Saturation field of competing exchange on a modulated body-centred cubic lattice, J = (1, 0.5, 0.4, −3)

Spins 1/2 sit on an infinite body-centred cubic lattice with a periodic pattern of couplings. Its 3D cell has three sites (A1, A2, B), and A2(−1,0,0) is A2 shifted by (−1,0,0) cells. Each cell's twelve bonds form four symmetry classes:
class 1, J₁ = 1: A1–A2, A1–A2(−1,0,0) (making chains)
class 2, J₂ = 0.5: A1–B(0,1,0), A1–B(1,1,0), A2–B(0,−1,1), A2–B(1,−1,1) (making one-dimensional strands)
class 3, J₃ = 0.4: A1–B, A1–B(1,0,0), A2–B(0,0,1), A2–B(1,0,1) (making one-dimensional strands)
class 4, J₄ = −3: A1–A2(0,1,0), A1–A2(−1,1,0) (making chains)
H = Σ J Sᵢ·Sⱼ − h Σ Sᶻᵢ counts each bond once, with ħ = 1. Bound h*, the least h at which the fully polarized state is a ground state.

Bounds are rounded outwards (lower ones down, upper ones up), and a tiny safety margin can shift even round values. Gaps come from the printed bounds.

Let p₁, p₂, p₃, p₄ average the singlet projector Π = 1/4 − S·S by class, and n average ν = 1/2 − Sᶻ. A cell's energy exceeds the polarized state's by −2p₁ − 2p₂ − 1.6 p₃ + 6p₄ + 3hn. Since 0 ≤ Πᵢⱼ ≤ νᵢ + νⱼ, and the antiferromagnetic couplings sum to 3.8 at A1 and 3.6 at B, h* ≤ 3.8.

Give a magnon, or one flipped spin, the amplitudes u = 5, −5, 1 on A1, A2, B, changing sign with each step along the second or third axis. A bond's Π is then (Δu)²/2, and by class Σ(Δu)² is 2 × 10² = 200, 4 × 6² = 144, 4 × 4² = 64 and 0. So h* ≥ (200 + 0.5 × 144 + 0.4 × 64)/(2 × 51) = 248/85 > 2.917.

A search for compact bound states of two, three or four magnons found none that beats one magnon.

Spread the coefficients of −2p₁ − 2p₂ − 1.6 p₃ + 6p₄ + 3hn over a cluster to make an operator W, perhaps with added terms whose weights cancel over equivalent places. If W ≥ 0, then summing its symmetry copies shows that no state lies below the polarized one, so h* ≤ h. Here is one of 12 clusters tried with tuned weights, the best trade-off of bound and simplicity in its size range:
I, a class-4 bond with four of its 14 neighbours: A1, A2(0,1,0), A2, A1(0,1,0), B(0,0,1), B(1,1,0)
The table has the best h at which a search by Newton's method certified each, to 0.001, with the number of free weights in brackets.
cluster | sites | equal weights | tuned weights | added pair terms | added three-site terms | gap relative to 2.917 | seconds
I | 6 | 3.001 | 2.918 (1) | none free | none free | 0.034% | 0.4

At h = 2.92, number the sites of I from 1 to 6 and share out these weights evenly:
Π, class 1, total −2: −2 over 1–3, 2–4
Π, class 2, total −2: −2 over 1–6, 2–5
Π, class 3, total −1.6: −1.6 over 3–5, 4–6
Π, class 4, total 6: 6 over 1–2
ν, A sites, total 5.84: 3.2 over 1, 2; 2.64 over 3, 4
ν, B sites, total 2.92: 2.92 over 5, 6
With 1 to 6 flipped spins, W's lowest levels are 0.00074, 0.067, 1.3, 3.0, 5.7, 8.8. Interval Cholesky factorization proves W ≥ 0.00074 outside the polarized state, where it vanishes, so h* ≤ 2.92. The table's 2.918 comes from a separate certificate at that h, with the weights tuned to seven decimals.

The best upper bound is the table's entry for I with tuned weights, whose certificate isn't printed. So 2.917 ≤ h* ≤ 2.918. The two sides are only 0.001 apart.